Relaxation rate of a birth–death process with pairwise autocatalysis

A count n = 0, 1, 2, … rises by one at rate b(n) = 8 + 0.25n + 0.25n(n − 1) (inflow + division + pairwise autocatalysis) and falls by one at rate d(n) = 0.25n + n(n − 1) (decay + pairwise competition). Bound the generator's gap Δ, with no cut-off on n.

Bounds are rounded outwards (lower ones down, upper ones up), and the constant B in Hardy's inequality is rounded up. Percentages come from the printed bounds.

For any observable f, the differences f(n+1) − f(n) decay under a tridiagonal matrix whose row n is −d(n), a(n) = b(n) + d(n+1), −b(n+1). Constants drop out, so its lowest level is Δ. A positive trial vector with successive ratios v(n) gives Chen's Barta-type bound Δ ≥ inf κ(n), κ = a(n) − d(n)/v(n−1) − b(n+1)v(n).
With v = 1, κ = 1.5n, and runs 0, 1.5, 3, 4.5, 6, 7.5, …. Its least value is at n = 0, and gives no bound.

From π(n+1)/π(n) = b(n)/d(n+1), the equilibrium π runs 0.0020, 0.064, 0.212, 0.283, 0.223, 0.126, 0.057, 0.022, 0.0077, 0.0025, …, with median 3. Hardy's inequality gives Δ ≥ 1/(4B), where B is the largest product of a tail's probability and the resistance Σ1/(πb) between it and the median. From the unrounded π, the largest on each side are 0.0663 × 2.41 for n ≤ 1 and 0.216 × 0.719 for n ≥ 5. So Δ ≥ 1/(4 × 0.16) ≥ 1.56.

To force κ ≥ x, take p(n) = b(n+1)v(n) from the pivots p(n) = a(n) − x − b(n)d(n)/p(n−1):
n | b | d | a | p at x = 4.6, rounded down | at 4.7, up
0 | 8 | 0 | 8.25 | 3.65 | 3.55
1 | 8.25 | 0.25 | 10.75 | 5.58 | 5.47
2 | 9 | 2.5 | 15.75 | 7.11 | 6.94
3 | 10.25 | 6.75 | 23.25 | 8.91 | 8.59
4 | 12 | 13 | 33.25 | 11.1 | 10.4
5 | 14.25 | 21.25 | 45.75 | 13.8 | 12
6 | 17 | 31.5 | 60.75 | 17.3 | 11.5
7 | 20.25 | 43.75 | 78.25 | 22.4 | −3.48
8 | 24 | 58 | 98.25 | 31.5 | –
9 | 28.25 | 74.25 | 120.75 | – | –
As p(8) ≥ b(9), continue with v = 1. Then κ(9 + j) − 4.6 ≥ 1.5j + 8.9 ≥ 0, so Δ ≥ 4.6. The pivot −3.48 shows that a finite block has a level at or below 4.7, so Δ ≤ 4.7.

The same two tests, with x optimized:
pivots kept | tail v | Δ ≥ | Δ ≤ | width over the best upper bound | seconds
2 | 1 | 1.44 | 7.60 | 133% | 0.03
4 | 1 | 3.50 | 5.97 | 53% | 0.02
6 | 1 | 4.42 | 4.98 | 12% | 0.03
9 | 1 | 4.6208 | 4.649 | 0.61% | 0.03
11 | 1 | 4.62703 | 4.6298 | 0.060% | 0.03
13 | 1 | 4.62753 | 4.62778 | 0.0054% | 0.03
15 | 1 | 4.62757 | 4.62760 | <0.001% | 0.03

So 4.62757 ≤ Δ ≤ 4.62760, a width of under 0.001% of the upper bound. Hardy reaches 34% of that bound. The test function n has ⟨b⟩/Var n ≈ 11.5/2.22, about 1.12 times that bound (uncertified).